# A lower bound from sets of anticommuting Pauli strings: the out-of-plane π electrons of cyanic acid with its O–C–N angle at 75°

Cyanic acid (CHNO, SMILES OC#N), with its O–C–N angle set to 75°. Bond lengths in Å: C–N 1.14. We keep 4 electrons in 3 localized RHF/cc-pVDZ orbitals, and freeze the other 18. Filled in the mean field: 1 = p(O), 2 = π(C–N). Empty: 3 = π*(C–N). Only the repulsion integrals that round to at least 20 millihartree in size are kept, and the mean field of the others is included in h.

H = Σ h_pq E_pq + ½ Σ (pq|rs) (E_pq E_rs − δ_qr E_ps), where E_pq = a†_p↑ a_q↑ + a†_p↓ a_q↓. It is defined by these rounded integrals, in units of 10 millihartree, with h_pq = h_qp and (pq|rs) = (qp|rs) = (rs|pq). Any others are zero.
h11 = −207, h22 = −182, h33 = −130, h12 = −13, h13 = 4, h23 = 4
(11|11) = 77, (11|22) = 34, (11|33) = 37, (22|22) = 60, (22|33) = 50, (33|33) = 56
(13|13) = 2, (23|23) = 12
(11|13) = −8, (11|23) = 2, (22|13) = 2, (22|23) = −8, (33|13) = 3, (33|23) = 4
(12|23) = 2

Proved bounds are rounded outwards, and the gaps between them come from the printed numbers. Means, estimates and other approximate numbers below are rounded one at a time, so a list of them can miss its exact total in the last digit, and one that shows as zero may just be small. The bounds and gains that are used to compare choices come from unrounded coefficients, so a proof with rounded ones can differ from them. Choices that are combined are tuned again together, so their gains do not simply add.

The aim is to bound the lowest energy E with two up and two down electrons from below, mainly by using which terms of H anticommute.

## Pauli strings

Give each spin orbital a qubit, and write a string as its 3 up qubits, a dot and its 3 down qubits. The Jordan–Wigner mapping turns an occupation into (1 − Z)/2, and a hop a†_p a_q + a†_q a_p into (XZ…ZX + YZ…ZY)/2, running from p to q. With fixed numbers of up and down electrons, exchanging X and Y in a half that has an even number of each, as all of ours do, leaves a string's mean unchanged, and so does exchanging the two halves, in a ground state that is even or odd under reversing all spins. So we may add up the coefficients of such equivalent strings, and later use whichever of them is convenient. Then E is the mean, in that ground state, of
−356.75 + 98.5 ZII·III + 74 IZI·III + 22 IIZ·III + 17 ZZI·III + 17.5 ZIZ·III + 19.25 ZII·ZII + 17 ZII·IZI + 18.5 ZII·IIZ + 19 IZZ·III + 15 IZI·IZI + 25 IZI·IIZ + 14 IIZ·IIZ − 26 XXI·III + 5 XZX·III + 8 XZX·ZII − 2 XZX·IZI − 3 XZX·IIZ + 8 IXX·III − 2 ZXX·III − 2 IXX·ZII + 8 IXX·IZI − 4 IXX·IIZ + 4 XXI·IXX + 2 XZX·XZX + 12 IXX·IXX

Each string P has P² = 1, so 1 ± P = (1 ± P)²/2 is a square. Bounding every string by itself gives E ≥ −356.75 − 442.75 = −799.5.

## A trial state

H is small enough to diagonalize numerically, so we use the ground state and its energy to choose a short trial state, allowing up to nine configurations and 36 determinants in all. For an upper bound, mix these configurations, where |↑2↓⟩ means a†_1↑ a†_2↑ a†_2↓ a†_3↓ acting on the vacuum, and so on:
φ1 = |220⟩
φ2 = |202⟩
φ3 = |↑2↓⟩ − |↓2↑⟩
The determinant |220⟩ has the energy −2·207 − 2·182 + 77 + 60 + 4·34 = −505. By the Slater–Condon rules, the lower triangle of ⟨φi|H + 505|φj⟩ is
φ1: 0
φ2: 12, 108
φ3: −4, −4, 118
Take ψ = 50 φ1 − 5 φ2 + φ3. Then ⟨ψ|H + 505|ψ⟩ = −3542 and ⟨ψ|ψ⟩ = 2527, so E ≤ −505 − 3542/2527 ≤ −506.40.

## Using the numbers of electrons

A term c P wastes |c| + c ⟨P⟩, which we work out, like the later slacks and sums of squares, from unrounded means. In ψ, the strings with only Z waste about 209.6, because they can't all take their best signs at once, and the others waste 83.5. But the numbers of electrons are fixed, so
M↑ = 1 + ZII·III + IZI·III + IIZ·III
is zero. So we can add ½ (M B + B M) for any B, which is the product M B without the pairs of strings that anticommute. Each string in B adds its coefficient to all its products with a single Z, so it can reduce several of them at once. We can also subtract a product (1 ± P)(1 ± P′) of commuting strings, which is a square, and wastes little if one factor nearly vanishes in ψ. We let B have a constant, each single Z and each hop with a nonzero (pq|rr), and allow every product in which P and P′ are single Z, or are ZZ that share a Z. We expect good multiples to cancel the strings whose signs are wrong for ψ, and to leave large ones with the right sign, as the next step will need those. To find the multiples, we don't use ψ, but look ahead, and tune them for a high bound together with sets of anticommuting strings of any size, with a small penalty on the products. We keep those multiples throughout, though others may suit single strings or pairs better. With multiples that were tuned numerically, together with anticommuting sets, adding
M↑ (−10 − 8.25 ZII·III − 8.75 IZI·III − 0.25 IIZ·III − 5.25 III·ZII − 11.75 III·IZI − 13.25 III·IIZ + 2 III·IXX)
and subtracting
14(1 + ZII·III)(1 + III·ZII) + 3.25(1 + IZI·III)(1 + III·IZI) + 0.75(1 − IIZ·III)(1 − III·IIZ)
leaves the constant −402 and these strings.

| string | coefficient | mean in ψ |
| --- | --- | --- |
| ZII·III | 47 | −1.00 |
| IZI·III | 37 | −0.98 |
| ZIZ·III | 9 | −0.98 |
| IZZ·III | 10 | −1.00 |
| XXI·III | −26 | 0.00 |
| XZX·III | 5 | 0.04 |
| XZX·ZII | 8 | −0.04 |
| XZX·IZI | −2 | −0.04 |
| XZX·IIZ | −3 | 0.04 |
| IXX·III | 10 | 0.00 |
| ZXX·III | −2 | 0.00 |
| IXX·IZI | 10 | 0.00 |
| IXX·IIZ | −2 | 0.00 |
| XXI·IXX | 4 | 0.00 |
| XZX·XZX | 2 | 0.00 |
| IXX·IXX | 12 | −0.20 |

The products waste about 0.2. Now the strings with only Z waste about 1.0 and the others 83.5, and bounding each by itself gives E ≥ −402 − 189 = −591.

## Pairs of anticommuting strings

Two strings anticommute when the number of places at which they have different letters, neither of them I, is odd. If all the strings in A = Σ c P anticommute with each other, their cross terms cancel and A² = Σ c². So for any r ≥ √(Σ c²), r + A ≥ (r + A)²/2r ≥ 0, and the whole set costs r in place of Σ |c|. We take r to be that root, rounded up. A small term x that joins a large term z then adds only about x²/2z. So we expect a string whose mean is small to do best with a partner that is large and already has the right sign. A large string can be divided among several sets, and it is best divided in proportion to the sizes of its partners.

Searching numerically through the 87 inequivalent pairs for the best bound, and then dropping any that add little, gives these.

| set | r | slack in ψ |
| --- | --- | --- |
| 31.4 ZII·III − 26 XXI·III | 40.77 | 9.39 |
| 6 ZII·III + 5 XZX·III | 7.82 | 2.02 |
| 9.6 ZII·III + 8 XZX·ZII | 12.5 | 2.59 |
| 2.9 IZZ·III − 2 XZX·IZI | 3.53 | 0.71 |
| 4.2 IZZ·III − 3 XZX·IIZ | 5.17 | 0.85 |
| 7.9 IZI·III + 6.6 IYY·III | 10.3 | 2.56 |
| 4.2 ZIZ·III + 3.4 IYY·III | 5.41 | 1.29 |
| 12.1 IZI·III + 10 IYY·IZI | 15.7 | 3.84 |
| 2.4 IZI·III − 2 IYY·IIZ | 3.13 | 0.78 |
| 2.9 IZZ·III + 2 XZX·XZX | 3.53 | 0.63 |
| 4.8 ZIZ·III + 4 IYY·XXI | 6.25 | 1.56 |
| 14.6 IZI·III + 12 IYY·IYY | 18.9 | 2.21 |

That leaves, outside any set,
−2 ZXX·III
whose sizes add up to 2, with a slack of about 2.00 in ψ.
Hence E ≥ −402 − 40.77 − 7.82 − 12.5 − 3.53 − 5.17 − 10.3 − 5.41 − 15.7 − 3.13 − 3.53 − 6.25 − 18.9 − 2 = −537.01.

## Larger sets

The same square shows that the means of anticommuting strings obey the uncertainty relation Σ ⟨P⟩² ≤ 1. The bound above, with its best shares, would be reached if each string had the mean −c/r of its set, or ±1 outside any set. A larger set can help only if those means break the relation. Repeat the numerical search, with sets of any size. Its result includes eight larger sets. The table has the three with the largest r, and for comparison four random sets, cut to their three largest strings. The last column is what each would add alone to the pairs' bound (computed, not proved).

| source | strings | means that reach the bound | their sum of squares | the same sum in ψ | gain |
| --- | --- | --- | --- | --- | --- |
| the search | ZII·III, XXI·III, XZX·ZII, XZX·XZX | −0.77, 0.64, −0.64, −0.57 | 1.74 | 1.00 | 5.1 |
| the search | IZI·III, XXI·III, IYY·IZI, IYY·XXI, IYY·IYY | −0.77, 0.64, −0.64, −0.64, −0.64 | 2.22 | 1.00 | 10.8 |
| the search | ZII·III, XXI·III, XZX·III | −0.77, 0.64, −0.64 | 1.41 | 1.00 | 2.8 |
| random | ZII·III, XXI·III, XZX·IZI | −0.77, 0.64, 0.57 | 1.33 | 1.00 | 1.0 |
| random | XZX·III, ZII·XZX, XXI·IYY | −0.64, −0.64, −0.64 | 1.22 | 0.00 | 0.3 |
| random | XZX·IIZ, IZI·IXX, YYI·IXX | 0.57, −0.64, −0.64 | 1.14 | 0.00 | 0.1 |
| random | IIZ·XZX, YYI·IXX, IYY·YYI | 0.57, −0.64, −0.64 | 1.14 | 0.00 | 0.1 |

In full, that search gives these sets.

| set | r | slack in ψ |
| --- | --- | --- |
| 17.8 ZII·III − 4.2 XXI·III + 5 XZX·III | 18.96 | 1.37 |
| 4 IZZ·III − XXI·III − 2 XZX·IZI | 4.59 | 0.67 |
| 15.1 IZI·III − 4.1 XXI·III + 10 IYY·III | 18.57 | 3.77 |
| 3.6 ZIZ·III − 0.9 XXI·III − 2 ZXX·III | 4.22 | 0.69 |
| 29.2 ZII·III − 6.9 XXI·III + 8 XZX·ZII + 1.6 XZX·XZX | 31.1 | 1.61 |
| 6 IZZ·III − 1.5 XXI·III − 3 XZX·IIZ + 0.4 XZX·XZX | 6.89 | 0.78 |
| 5.4 ZIZ·III − 1.4 XXI·III − 2 IYY·IIZ + 2.3 IYY·IXX | 6.36 | 0.61 |
| 21.9 IZI·III − 6 XXI·III + 10 IYY·IZI + 4 IYY·XXI + 9.7 IYY·IYY | 26.94 | 3.57 |

Hence E ≥ −402 − 18.96 − 4.59 − 18.57 − 4.22 − 31.1 − 6.89 − 6.36 − 26.94 = −519.63.

## Result

So −519.63 ≤ E ≤ −506.40 is proved for this Hamiltonian. The window is 13.23 wide (about 132 millihartree). Diagonalizing in floating point gives E ≈ −506.54, which isn't part of the proof.

# The same method for the out-of-plane π electrons of cyanic acid with its O–C–N angle at 95°

Cyanic acid (CHNO, SMILES OC#N), with its O–C–N angle set to 95°. Bond lengths in Å: C–N 1.14. We keep 4 electrons in 3 localized RHF/cc-pVDZ orbitals, and freeze the other 18. Filled in the mean field: 1 = p(O), 2 = π(C–N). Empty: 3 = π*(C–N). Only the repulsion integrals that round to at least 20 millihartree in size are kept, and the mean field of the others is included in h.

H = Σ h_pq E_pq + ½ Σ (pq|rs) (E_pq E_rs − δ_qr E_ps), where E_pq = a†_p↑ a_q↑ + a†_p↓ a_q↓. It is defined by these rounded integrals, in units of 10 millihartree, with h_pq = h_qp and (pq|rs) = (qp|rs) = (rs|pq). Any others are zero.
h11 = −195, h22 = −174, h33 = −128, h12 = −10, h13 = 4
(11|11) = 75, (11|22) = 31, (11|33) = 37, (22|22) = 59, (22|33) = 50, (33|33) = 55
(13|13) = 4, (23|23) = 12
(11|13) = −10, (11|23) = 4, (22|13) = 4, (22|23) = −8, (33|13) = 4, (33|23) = 3
(12|23) = 2

The aim is to bound the lowest energy E with two up and two down electrons from below, mainly by using which terms of H anticommute.

## Pauli strings

Give each spin orbital a qubit, and write a string as its 3 up qubits, a dot and its 3 down qubits. With fixed numbers of up and down electrons, exchanging X and Y in a half that has an even number of each, as all of ours do, leaves a string's mean unchanged, and so does exchanging the two halves, in a ground state that is even or odd under reversing all spins. So we may add up the coefficients of such equivalent strings, and later use whichever of them is convenient. Then E is the mean, in that ground state, of
−339.75 + 91.5 ZII·III + 69.5 IZI·III + 21.5 IIZ·III + 15.5 ZZI·III + 16.5 ZIZ·III + 18.75 ZII·ZII + 15.5 ZII·IZI + 18.5 ZII·IIZ + 19 IZZ·III + 14.75 IZI·IZI + 25 IZI·IIZ + 13.75 IIZ·IIZ − 20 XXI·III − 2 XIX·III + 8 XZX·III + 10 XZX·ZII − 4 XZX·IZI − 4 XZX·IIZ + 3 IXX·III − 4 ZXX·III − 4 IXX·ZII + 8 IXX·IZI − 3 IXX·IIZ + 4 XXI·IXX + 4 XZX·XZX + 12 IXX·IXX

Bounding every string by itself gives E ≥ −339.75 − 429.75 = −769.5.

## A trial state

H is small enough to diagonalize numerically, so we use the ground state and its energy to choose a short trial state, allowing up to nine configurations and 36 determinants in all. For an upper bound, mix these configurations, where |220⟩ means a†_1↑ a†_1↓ a†_2↑ a†_2↓ acting on the vacuum, and so on:
φ1 = |220⟩
φ2 = |202⟩
The determinant |220⟩ has the energy −2·195 − 2·174 + 75 + 59 + 4·31 = −480. By the Slater–Condon rules, the lower triangle of ⟨φi|H + 480|φj⟩ is
φ1: 0
φ2: 12, 104
Take ψ = 10 φ1 − φ2. Then ⟨ψ|H + 480|ψ⟩ = −136 and ⟨ψ|ψ⟩ = 101, so E ≤ −480 − 136/101 ≤ −481.34.

## Using the numbers of electrons

A term c P wastes |c| + c ⟨P⟩, which we work out, like the later slacks and sums of squares, from unrounded means. In ψ, the strings with only Z waste about 200.5, because they can't all take their best signs at once, and the others waste 87.6. But the numbers of electrons are fixed, so
M↑ = 1 + ZII·III + IZI·III + IIZ·III
is zero. So we can add ½ (M B + B M) for any B, which is the product M B without the pairs of strings that anticommute. With multiples that were tuned numerically, together with anticommuting sets, adding
M↑ (−24.75 − 11 ZII·III − 4.5 IZI·III − 0.5 IIZ·III − 15.5 III·ZII − 14.75 III·IZI − 3 III·IIZ − 4.75 III·XZX + 3 III·IXX)
and subtracting
3.25(1 + ZII·III)(1 + III·ZII) + 3.5(1 − IIZ·III)(1 − III·IIZ) + 7.25(1 + IZZ·III)(1 + IZI·IIZ)
leaves the constant −394.5 and these strings.

| string | coefficient | mean in ψ |
| --- | --- | --- |
| ZII·III | 33.75 | −1.00 |
| IZI·III | 25.5 | −0.98 |
| IIZ·III | 0.25 | 0.98 |
| ZIZ·III | 5 | −0.98 |
| ZII·IZI | −14.75 | 0.98 |
| IZZ·III | 6.75 | −1.00 |
| XXI·III | −20 | 0.00 |
| XIX·III | −2 | 0.00 |
| XZX·III | 3.25 | 0.00 |
| XZX·ZII | 5.25 | 0.00 |
| XZX·IZI | −8.75 | 0.00 |
| XZX·IIZ | −8.75 | 0.00 |
| IXX·III | 6 | 0.00 |
| ZXX·III | −4 | 0.00 |
| IXX·ZII | −1 | 0.00 |
| IXX·IZI | 11 | 0.00 |
| XXI·IXX | 4 | 0.00 |
| XZX·XZX | 4 | 0.00 |
| IXX·IXX | 12 | −0.20 |

The products waste about 0.1. Now the strings with only Z waste about 1.4 and the others 87.6, and bounding each by itself gives E ≥ −394.5 − 176 = −570.5.

## Pairs of anticommuting strings

Searching numerically through the 121 inequivalent pairs for the best bound, and then dropping any that add little, gives these.

| set | r | slack in ψ |
| --- | --- | --- |
| 12.35 ZII·III − 9.9 XXI·III | 15.83 | 3.48 |
| −8.35 ZII·IZI − 6.8 XXI·III | 10.77 | 2.59 |
| 1.5 IZZ·III − 2 YIY·III | 2.5 | 1.00 |
| 2.4 IZZ·III + 3.25 XZX·III | 4.05 | 1.65 |
| −6.4 ZII·IZI + 5.25 XZX·ZII | 8.28 | 2.01 |
| 10.7 ZII·III − 8.75 XZX·IZI | 13.83 | 3.13 |
| 10.7 ZII·III − 8.75 XZX·IIZ | 13.83 | 3.13 |
| 5.5 IZI·III + 6 IYY·III | 8.14 | 2.75 |
| −3.3 XXI·III − 4 ZXX·III | 5.19 | 5.19 |
| 10.2 IZI·III + 11 IYY·IZI | 15.01 | 5.01 |
| 2.85 IZZ·III + 4 XZX·XZX | 4.92 | 2.07 |
| 3.7 ZIZ·III + 4 IYY·XXI | 5.45 | 1.82 |
| 9.8 IZI·III + 10.6 IYY·IYY | 14.44 | 2.74 |
| 1.3 ZIZ·III + 1.4 IYY·IYY | 1.92 | 0.37 |

That leaves, outside any set,
0.25 IIZ·III − IXX·ZII
whose sizes add up to 1.25, with a slack of about 1.50 in ψ.
Hence E ≥ −394.5 − 15.83 − 10.77 − 2.5 − 4.05 − 8.28 − 13.83 − 13.83 − 8.14 − 5.19 − 15.01 − 4.92 − 5.45 − 14.44 − 1.92 − 1.25 = −519.91.

## Larger sets

Repeat the numerical search, with sets of any size. Its result includes nine larger sets. The table has the three with the largest r, and for comparison four random sets, cut to their three largest strings. The last column is what each would add alone to the pairs' bound (computed, not proved).

| source | strings | means that reach the bound | their sum of squares | the same sum in ψ | gain |
| --- | --- | --- | --- | --- | --- |
| the search | ZII·IZI, XXI·III, XZX·IZI, IZI·IXX, IYY·XXI, IYY·IYY | 0.78, 0.63, 0.63, −0.73, −0.73, −0.73 | 3.02 | 1.00 | 9.9 |
| the search | IZI·III, XXI·III, IYY·IZI, IYY·XXI, IYY·IYY | −0.68, 0.63, −0.73, −0.73, −0.73 | 2.48 | 1.00 | 10.4 |
| the search | ZII·III, XXI·III, XZX·IIZ, XZX·XZX | −0.78, 0.63, 0.63, −0.81 | 2.05 | 1.00 | 6.3 |
| random | ZII·IZI, XXI·III, IYY·IXX | 0.78, 0.63, −0.73 | 1.54 | 1.00 | 3.4 |
| random | IZZ·III, XZX·IZI, YYI·IXX | −0.59, 0.63, −0.73 | 1.29 | 1.00 | 0.4 |
| random | XXI·III, IZI·IXX, IYY·IXX | 0.63, −0.73, −0.73 | 1.48 | 0.04 | 1.1 |
| random | XZX·IZI, IXX·III, IZI·IXX | 0.63, −0.73, −0.73 | 1.48 | 0.00 | 1.1 |

In full, that search gives these sets.

| set | r | slack in ψ |
| --- | --- | --- |
| 4.1 ZII·III − 0.9 XXI·III − 2 YIY·III | 4.65 | 0.55 |
| 6.6 ZII·III − 1.5 XXI·III + 3.25 XZX·III | 7.51 | 0.91 |
| 11.2 IZI·III − 2.6 XXI·III + 6 IYY·III | 12.97 | 1.99 |
| 5 ZIZ·III − 1.3 XXI·III − 4 ZXX·III | 6.54 | 1.64 |
| 11.2 ZII·III − 2.5 XXI·III + 5.25 XZX·ZII + 1.5 XZX·XZX | 12.71 | 1.51 |
| 11.85 ZII·III − 2.6 XXI·III − 5.55 XZX·IIZ + 1.6 XZX·XZX | 13.44 | 1.59 |
| 6.75 IZZ·III − 1.5 XXI·III − 3.2 XZX·IIZ + 0.9 XZX·XZX | 7.68 | 0.93 |
| 14.3 IZI·III − 3.2 XXI·III + 5 IYY·IZI + 1.8 IYY·XXI + 5.4 IYY·IYY | 16.5 | 1.41 |
| −14.75 ZII·IZI − 3.9 XXI·III − 8.75 XZX·IZI + 6 IZI·IXX + 2.2 IYY·XXI + 6.6 IYY·IYY | 19.85 | 4.09 |

That leaves, outside any set,
0.25 IIZ·III − IXX·ZII
whose sizes add up to 1.25, with a slack of about 1.50 in ψ.
Hence E ≥ −394.5 − 4.65 − 7.51 − 12.97 − 6.54 − 12.71 − 13.44 − 7.68 − 16.5 − 19.85 − 1.25 = −497.6.

## Result

So −497.60 ≤ E ≤ −481.34 is proved for this Hamiltonian. The window is 16.26 wide (about 163 millihartree). Diagonalizing in floating point gives E ≈ −481.56, which isn't part of the proof.

# The same method for the out-of-plane π electrons of cyanic acid with its O–C–N angle at 180°

Cyanic acid (CHNO, SMILES OC#N), with its O–C–N angle set to 180°. Bond lengths in Å: C–N 1.14. We keep 4 electrons in 3 localized RHF/cc-pVDZ orbitals, and freeze the other 18. Filled in the mean field: 1 = p(O), 2 = π(C–N). Empty: 3 = π*(C–N). Only the repulsion integrals that round to at least 20 millihartree in size are kept, and the mean field of the others is included in h.

H = Σ h_pq E_pq + ½ Σ (pq|rs) (E_pq E_rs − δ_qr E_ps), where E_pq = a†_p↑ a_q↑ + a†_p↓ a_q↓. It is defined by these rounded integrals, in units of 10 millihartree, with h_pq = h_qp and (pq|rs) = (qp|rs) = (rs|pq). Any others are zero.
h11 = −192, h22 = −159, h33 = −122, h12 = −9, h13 = 4, h23 = −9
(11|11) = 74, (11|22) = 27, (11|33) = 35, (22|22) = 55, (22|33) = 52, (33|33) = 55
(13|13) = 4, (23|23) = 14
(11|13) = −11, (11|23) = 7, (22|13) = 5, (22|23) = −4, (33|13) = 4
(12|23) = 3

The aim is to bound the lowest energy E with two up and two down electrons from below, mainly by using which terms of H anticommute.

## Pauli strings

Give each spin orbital a qubit, and write a string as its 3 up qubits, a dot and its 3 down qubits. With fixed numbers of up and down electrons, exchanging X and Y in a half that has an even number of each, as all of ours do, leaves a string's mean unchanged, and so does exchanging the two halves, in a ground state that is even or odd under reversing all spins. So we may add up the coefficients of such equivalent strings, and later use whichever of them is convenient. Then E is the mean, in that ground state, of
−322 + 95 ZII·III + 59.5 IZI·III + 16.5 IIZ·III + 13.5 ZZI·III + 15.5 ZIZ·III + 18.5 ZII·ZII + 13.5 ZII·IZI + 17.5 ZII·IIZ + 19 IZZ·III + 13.75 IZI·IZI + 26 IZI·IIZ + 13.75 IIZ·IIZ − 18 XXI·III − 2 XIX·III + 8 XZX·III + 11 XZX·ZII − 5 XZX·IZI − 4 XZX·IIZ − 8 IXX·III − 7 ZXX·III − 7 IXX·ZII + 4 IXX·IZI + 6 XXI·IXX + 4 XZX·XZX + 14 IXX·IXX

Bounding every string by itself gives E ≥ −322 − 420 = −742.

## A trial state

H is small enough to diagonalize numerically, so we use the ground state and its energy to choose a short trial state, allowing up to nine configurations and 36 determinants in all. For an upper bound, mix these configurations, where |220⟩ means a†_1↑ a†_1↓ a†_2↑ a†_2↓ acting on the vacuum, and so on:
φ1 = |220⟩
φ2 = |202⟩
The determinant |220⟩ has the energy −2·192 − 2·159 + 74 + 55 + 4·27 = −465. By the Slater–Condon rules, the lower triangle of ⟨φi|H + 465|φj⟩ is
φ1: 0
φ2: 14, 98
Take ψ = 20 φ1 − 3 φ2. Then ⟨ψ|H + 465|ψ⟩ = −798 and ⟨ψ|ψ⟩ = 409, so E ≤ −465 − 798/409 ≤ −466.95.

## Using the numbers of electrons

A term c P wastes |c| + c ⟨P⟩, which we work out, like the later slacks and sums of squares, from unrounded means. In ψ, the strings with only Z waste about 181.2, and the others waste 93.9. But the numbers of electrons are fixed, so
M↑ = 1 + ZII·III + IZI·III + IIZ·III
is zero. So we can add ½ (M B + B M) for any B, which is the product M B without the pairs of strings that anticommute. With multiples that were tuned numerically, together with anticommuting sets, adding
M↑ (−8 − 4.75 ZII·III − 8.75 IZI·III − 0.75 IIZ·III − 6.75 III·ZII − 13.75 III·IZI − 10.75 III·IIZ − 9.5 XZX·III + 7 IXX·III + 1.5 III·XZX)
and subtracting
11.75(1 + ZII·III)(1 + III·ZII) + 1.5(1 − IIZ·III)(1 − III·IIZ) + 1.5(1 + IZZ·III)(1 + IZI·IIZ)
leaves the constant −359 and these strings.

| string | coefficient | mean in ψ |
| --- | --- | --- |
| ZII·III | 52 | −1.00 |
| IZI·III | 29 | −0.96 |
| ZIZ·III | 10 | −0.96 |
| ZII·IZI | −7 | 0.96 |
| IZZ·III | 8 | −1.00 |
| XXI·III | −18 | 0.00 |
| XIX·III | −11.5 | 0.00 |
| XZX·ZII | 12.5 | 0.00 |
| XZX·IZI | −3.5 | 0.00 |
| XZX·IIZ | −2.5 | 0.00 |
| IXX·III | −1 | 0.00 |
| IXX·ZII | −7 | 0.00 |
| IXX·IZI | 4 | 0.00 |
| XXI·IXX | 6 | 0.00 |
| XZX·XZX | 4 | 0.00 |
| IXX·IXX | 14 | −0.29 |

The products waste about 0.1. Now the strings with only Z waste about 2.0 and the others 79.9, and bounding each by itself gives E ≥ −359 − 190 = −549.

## Pairs of anticommuting strings

Searching numerically through the 86 inequivalent pairs for the best bound, and then dropping any that add little, gives these.

| set | r | slack in ψ |
| --- | --- | --- |
| 25.2 ZII·III − 18 XXI·III | 30.97 | 5.77 |
| 16.2 ZII·III − 11.5 YIY·III | 19.87 | 3.67 |
| 10.6 ZII·III + 7.5 XZX·ZII | 12.99 | 2.39 |
| −7 ZII·IZI + 5 XZX·ZII | 8.61 | 1.92 |
| 2.8 IZZ·III − 3.5 XZX·IZI | 4.49 | 1.69 |
| 2 IZZ·III − 2.5 XZX·IIZ | 3.21 | 1.21 |
| 6.4 IZI·III − 5.1 IYY·ZII | 8.19 | 2.07 |
| 2.5 ZIZ·III − 1.9 IYY·ZII | 3.15 | 0.76 |
| 5 IZI·III + 4 IYY·IZI | 6.41 | 1.63 |
| 3.2 IZZ·III + 4 XZX·XZX | 5.13 | 1.93 |
| 7.5 ZIZ·III + 6 IYY·XXI | 9.61 | 2.44 |
| 17.6 IZI·III + 14 IYY·IYY | 22.49 | 1.56 |

That leaves, outside any set,
−IXX·III
whose sizes add up to 1, with a slack of about 1.00 in ψ.
Hence E ≥ −359 − 30.97 − 19.87 − 12.99 − 8.61 − 4.49 − 3.21 − 8.19 − 3.15 − 6.41 − 5.13 − 9.61 − 22.49 − 1 = −495.12.

## Larger sets

Repeat the numerical search, with sets of any size. Its result includes seven larger sets. The table has the three with the largest r, and for comparison four random sets, cut to their three largest strings. The last column is what each would add alone to the pairs' bound (computed, not proved).

| source | strings | means that reach the bound | their sum of squares | the same sum in ψ | gain |
| --- | --- | --- | --- | --- | --- |
| the search | IZI·III, XXI·III, IYY·IZI, IYY·XXI, IYY·IYY | −0.78, 0.58, −0.62, −0.62, −0.62 | 2.11 | 1.00 | 8.9 |
| the search | ZII·III, XXI·III, YIY·III | −0.81, 0.58, 0.58 | 1.34 | 1.00 | 4.4 |
| the search | ZII·III, XXI·III, XZX·ZII, XZX·XZX | −0.81, 0.58, −0.58, −0.78 | 1.95 | 1.00 | 6.5 |
| random | ZII·IZI, XIX·III, ZII·IXX | 0.81, 0.58, 0.62 | 1.39 | 0.91 | 1.7 |
| random | XIX·III, IYY·ZII, ZII·XZX | 0.58, 0.62, −0.58 | 1.06 | 0.00 | 0.0 |
| random | XZX·ZII, IXX·III, IZI·XZX | −0.58, 1.00, 0.78 | 1.95 | 0.00 | 0.7 |
| random | XZX·IZI, IZI·IXX, YYI·IXX | 0.78, −0.62, −0.62 | 1.38 | 0.00 | 0.5 |

In full, that search gives these sets.

| set | r | slack in ψ |
| --- | --- | --- |
| 24.6 ZII·III − 4.2 XXI·III − 11.5 YIY·III | 27.48 | 2.88 |
| 7.5 ZII·III − 1.3 XXI·III − 3.5 XZX·IZI | 8.38 | 0.88 |
| 19.9 ZII·III − 3.4 XXI·III + 9 XZX·ZII + 2.2 XZX·XZX | 22.22 | 2.32 |
| 8 IZZ·III − 1.3 XXI·III − 2.5 XZX·IIZ + 0.9 XZX·XZX | 8.53 | 0.53 |
| 10 ZIZ·III − 1.7 XXI·III − 3.9 IYY·ZII + 1.2 IYY·XXI | 10.94 | 1.38 |
| −7 ZII·IZI − 1.3 XXI·III + 3.5 XZX·ZII − 3.1 ZII·IXX + 0.9 XZX·YZY + IYY·YYI | 8.63 | 1.94 |
| 29 IZI·III − 4.8 XXI·III + 4 IYY·IZI + 3.8 IYY·XXI + 14 IYY·IYY | 33.03 | 1.20 |

That leaves, outside any set,
−IXX·III
whose sizes add up to 1, with a slack of about 1.00 in ψ.
Hence E ≥ −359 − 27.48 − 8.38 − 22.22 − 8.53 − 10.94 − 8.63 − 33.03 − 1 = −479.21.

## Result

So −479.21 ≤ E ≤ −466.95 is proved for this Hamiltonian. The window is 12.26 wide (about 123 millihartree). Diagonalizing in floating point gives E ≈ −467.08, which isn't part of the proof.

# The same method for one C–N σ bond and one N–H σ bond of oxaziridine with its N–H6 bond stretched to 2.30 Å

Oxaziridine (CH₃NO, SMILES C1NO1), with its N–H6 bond stretched from 1.02 to 2.30 Å. Bond lengths in Å: C–N 1.41. We keep 4 electrons in 4 atom-centred combinations of RHF/def2-SVP orbitals, and freeze the other 20. They are 1 = sp(C→N), 2 = sp(N→C), 3 = p(N→H6), 4 = s(H6). Only the Coulomb integrals (pp|qq) and the larger exchange integrals (pq|pq) are kept, and the mean field of the others is included in h. Off-diagonal elements of h that are smaller than 20 millihartree are dropped.

H = Σ h_pq E_pq + ½ Σ (pq|rs) (E_pq E_rs − δ_qr E_ps), where E_pq = a†_p↑ a_q↑ + a†_p↓ a_q↓. It is defined by these rounded integrals, in units of 10 millihartree, with h_pq = h_qp and (pq|rs) = (qp|rs) = (rs|pq). Any others are zero.
h11 = −155, h22 = −214, h33 = −186, h44 = −116, h12 = −42, h14 = −2, h23 = −3, h34 = −7
(11|11) = 76, (11|22) = 50, (11|33) = 39, (11|44) = 19, (22|22) = 93, (22|33) = 68, (22|44) = 23, (33|33) = 69, (33|44) = 26, (44|44) = 59
(23|23) = 6

The aim is to bound the lowest energy E with two up and two down electrons from below, mainly by using which terms of H anticommute.

## Pauli strings

Give each spin orbital a qubit, and write a string as its 4 up qubits, a dot and its 4 down qubits. With fixed numbers of up and down electrons, exchanging X and Y in a half that has an even number of each, as all of ours do, leaves a string's mean unchanged, and so does exchanging the two halves, in a ground state that is even or odd under reversing all spins. So we may add up the coefficients of such equivalent strings, and later use whichever of them is convenient. Then E is the mean, in that ground state, of
−374.75 + 9 ZIII·IIII + 29.5 IZII·IIII + 21.5 IIZI·IIII + 18.5 IIIZ·IIII + 25 ZZII·IIII + 19.5 ZIZI·IIII + 9.5 ZIIZ·IIII + 19 ZIII·ZIII + 25 ZIII·IZII + 19.5 ZIII·IIZI + 9.5 ZIII·IIIZ + 31 IZZI·IIII + 11.5 IZIZ·IIII + 23.25 IZII·IZII + 34 IZII·IIZI + 11.5 IZII·IIIZ + 13 IIZZ·IIII + 17.25 IIZI·IIZI + 13 IIZI·IIIZ + 14.75 IIIZ·IIIZ − 84 XXII·IIII − 4 XZZX·IIII − 6 IXXI·IIII − 14 IIXX·IIII + 6 IXXI·IXXI

Bounding every string by itself gives E ≥ −374.75 − 488.75 = −863.5.

## A trial state

H is small enough to diagonalize numerically, so we use the ground state and its energy to choose a short trial state, allowing up to nine configurations and 36 determinants in all. For an upper bound, mix these configurations, where |02↑↓⟩ means a†_2↑ a†_2↓ a†_3↑ a†_4↓ acting on the vacuum, and so on:
φ1 = |↑↓↑↓⟩ − |↑↓↓↑⟩ − |↓↑↑↓⟩ + |↓↑↓↑⟩
φ2 = |02↑↓⟩ − |02↓↑⟩
φ3 = |20↑↓⟩ − |20↓↑⟩
φ4 = |↑↓20⟩ − |↓↑20⟩
φ5 = |0220⟩
φ6 = |2020⟩
φ7 = |↑↓02⟩ − |↓↑02⟩
φ8 = |0202⟩
φ9 = |2002⟩
The determinant |↑↓↑↓⟩ has the energy −155 − 214 − 186 − 116 + 50 + 39 + 19 + 68 + 23 + 26 = −446. By the Slater–Condon rules, the lower triangle of ⟨φi|H + 446|φj⟩ is
φ1: −12
φ2: −168, 22
φ3: −168, 0, 104
φ4: −28, 0, 0, 64
φ5: 0, −14, 0, −84, 68
φ6: 0, 0, −14, −84, 0, 65
φ7: −28, 0, 0, 0, 0, 0, 76
φ8: 0, −14, 0, 0, 0, 0, −84, 30
φ9: 0, 0, −14, 0, 0, 0, −84, 0, 115
Take ψ = 20 φ1 + 20 φ2 + 13 φ3 + 7 φ4 + 6 φ5 + 5 φ6 + 7 φ7 + 8 φ8 + 4 φ9. Then ⟨ψ|H + 446|ψ⟩ = −239335 and ⟨ψ|ψ⟩ = 3075, so E ≤ −446 − 239335/3075 ≤ −523.83.

## Using the numbers of electrons

A term c P wastes |c| + c ⟨P⟩, which we work out, like the later slacks and sums of squares, from unrounded means. In ψ, the strings with only Z waste about 315.3, because they can't all take their best signs at once, and the others waste 24.4. But the numbers of electrons are fixed, so
M↑ = ZIII·IIII + IZII·IIII + IIZI·IIII + IIIZ·IIII
is zero. So we can add ½ (M B + B M) for any B, which is the product M B without the pairs of strings that anticommute. With multiples that were tuned numerically, together with anticommuting sets, adding
M↑ (−18.5 − 8 ZIII·IIII − 17 IZII·IIII − 11.5 IIZI·IIII − 1.5 IIIZ·IIII − 9.5 IIII·ZIII − 18.5 IIII·IZII − 13 IIII·IIZI)
and subtracting
4(1 − ZIII·IIII)(1 − IIII·ZIII) + 1.5(1 + IIZI·IIII)(1 + IIII·IIZI) + 2.5(1 + IZZI·IIII)(1 + IZII·IIZI) + 7(1 − IZIZ·IIII)(1 − IZII·IIIZ)
leaves the constant −427.75 and these strings.

| string | coefficient | mean in ψ |
| --- | --- | --- |
| ZIII·IIII | −1.5 | 0.17 |
| IZII·IIII | 11 | −0.17 |
| ZIII·ZIII | 5.5 | −0.17 |
| ZIII·IZII | −3 | 0.17 |
| ZIII·IIZI | −3 | 0.01 |
| IZII·IZII | 4.75 | −0.17 |
| IIZI·IIZI | 0.25 | −0.78 |
| IIIZ·IIIZ | 7.75 | −0.78 |
| XXII·IIII | −84 | 0.96 |
| XZZX·IIII | −4 | 0.00 |
| IXXI·IIII | −6 | 0.00 |
| IIXX·IIII | −14 | 0.62 |
| IXXI·IXXI | 6 | 0.00 |

The products waste about 4.2. Now the strings with only Z waste about 26.1 and the others 24.4, and bounding each by itself gives E ≥ −427.75 − 150.75 = −578.5.

## Pairs of anticommuting strings

Searching numerically through the 28 inequivalent pairs for the best bound, and then dropping any that add little, gives these.

| set | r | slack in ψ |
| --- | --- | --- |
| −1.5 ZIII·IIII − 2.8 XXII·IIII | 3.18 | 0.23 |
| 11 IZII·IIII − 20.7 XXII·IIII | 23.45 | 1.65 |
| 5.5 ZIII·ZIII − 10.3 XXII·IIII | 11.68 | 0.83 |
| −3 ZIII·IZII − 5.6 XXII·IIII | 6.36 | 0.46 |
| −3 ZIII·IIZI − 5.6 XXII·IIII | 6.36 | 0.93 |
| 4.75 IZII·IZII − 8.9 XXII·IIII | 10.09 | 0.72 |
| −7.5 XXII·IIII − 4 XZZX·IIII | 8.5 | 1.28 |
| −11.3 XXII·IIII − 6 IYYI·IIII | 12.8 | 1.92 |
| 7.75 IIIZ·IIIZ − 14 IIXX·IIII | 16.01 | 1.24 |
| −11.3 XXII·IIII + 6 IYYI·IXXI | 12.8 | 1.92 |

That leaves, outside any set,
0.25 IIZI·IIZI
whose sizes add up to 0.25, with a slack of about 0.05 in ψ.
Hence E ≥ −427.75 − 3.18 − 23.45 − 11.68 − 6.36 − 6.36 − 10.09 − 8.5 − 12.8 − 16.01 − 12.8 − 0.25 = −539.23.

## Larger sets

Repeat the numerical search, with sets of any size. Its result includes seven larger sets. The table has the three with the largest r, and for comparison four random sets, cut to their three largest strings. The last column is what each would add alone to the pairs' bound (computed, not proved).

| source | strings | means that reach the bound | their sum of squares | the same sum in ψ | gain |
| --- | --- | --- | --- | --- | --- |
| the search | IZII·IIII, XXII·IIII, IYYI·IXXI | −0.47, 0.88, −0.47 | 1.22 | 0.96 | 2.0 |
| the search | IZII·IZII, XXII·IIII, IYYI·IIII | −0.47, 0.88, 0.47 | 1.22 | 0.96 | 1.4 |
| the search | IIIZ·IIIZ, XZZX·IIII, IIXX·IIII | −0.48, 0.47, 0.87 | 1.22 | 1.00 | 1.3 |
| random | ZIII·IIII, XXII·IIII, XZZX·IIII | 0.47, 0.88, 0.47 | 1.22 | 0.96 | 0.6 |
| random | ZIII·ZIII, XXII·IIII, XZZX·IIII | −0.47, 0.88, 0.47 | 1.22 | 0.96 | 1.2 |
| random | ZIII·IIZI, XXII·IIII, IYYI·IXXI | 0.47, 0.88, −0.47 | 1.22 | 0.93 | 1.1 |
| random | ZIII·IIZI, IIII·IIXX, IXXI·IYYI | 0.47, 0.87, −0.47 | 1.21 | 0.39 | 0.3 |

In full, that search gives these sets.

| set | r | slack in ψ |
| --- | --- | --- |
| −1.5 ZIII·IIII − 4 XXII·IIII − 0.5 XZZX·IIII | 4.31 | 0.20 |
| 5.5 ZIII·ZIII − 14.7 XXII·IIII − 1.7 XZZX·IIII | 15.79 | 0.71 |
| 4.75 IZII·IZII − 19.5 XXII·IIII − 6 IYYI·IIII | 20.95 | 1.37 |
| 7.75 IIIZ·IIIZ − 1.8 XZZX·IIII − 14 IIXX·IIII | 16.11 | 1.34 |
| 11 IZII·IIII − 29.6 XXII·IIII + 3.8 IYYI·IXXI | 31.81 | 1.43 |
| −3 ZIII·IZII − 8.1 XXII·IIII + 1.1 IYYI·IXXI | 8.71 | 0.40 |
| −3 ZIII·IIZI − 8.1 XXII·IIII + 1.1 IYYI·IXXI | 8.71 | 0.87 |

That leaves, outside any set,
0.25 IIZI·IIZI
whose sizes add up to 0.25, with a slack of about 0.05 in ψ.
Hence E ≥ −427.75 − 4.31 − 15.79 − 20.95 − 16.11 − 31.81 − 8.71 − 8.71 − 0.25 = −534.39.

## Result

So −534.39 ≤ E ≤ −523.83 is proved for this Hamiltonian. The window is 10.56 wide (about 106 millihartree). Diagonalizing in floating point gives E ≈ −524.12, which isn't part of the proof.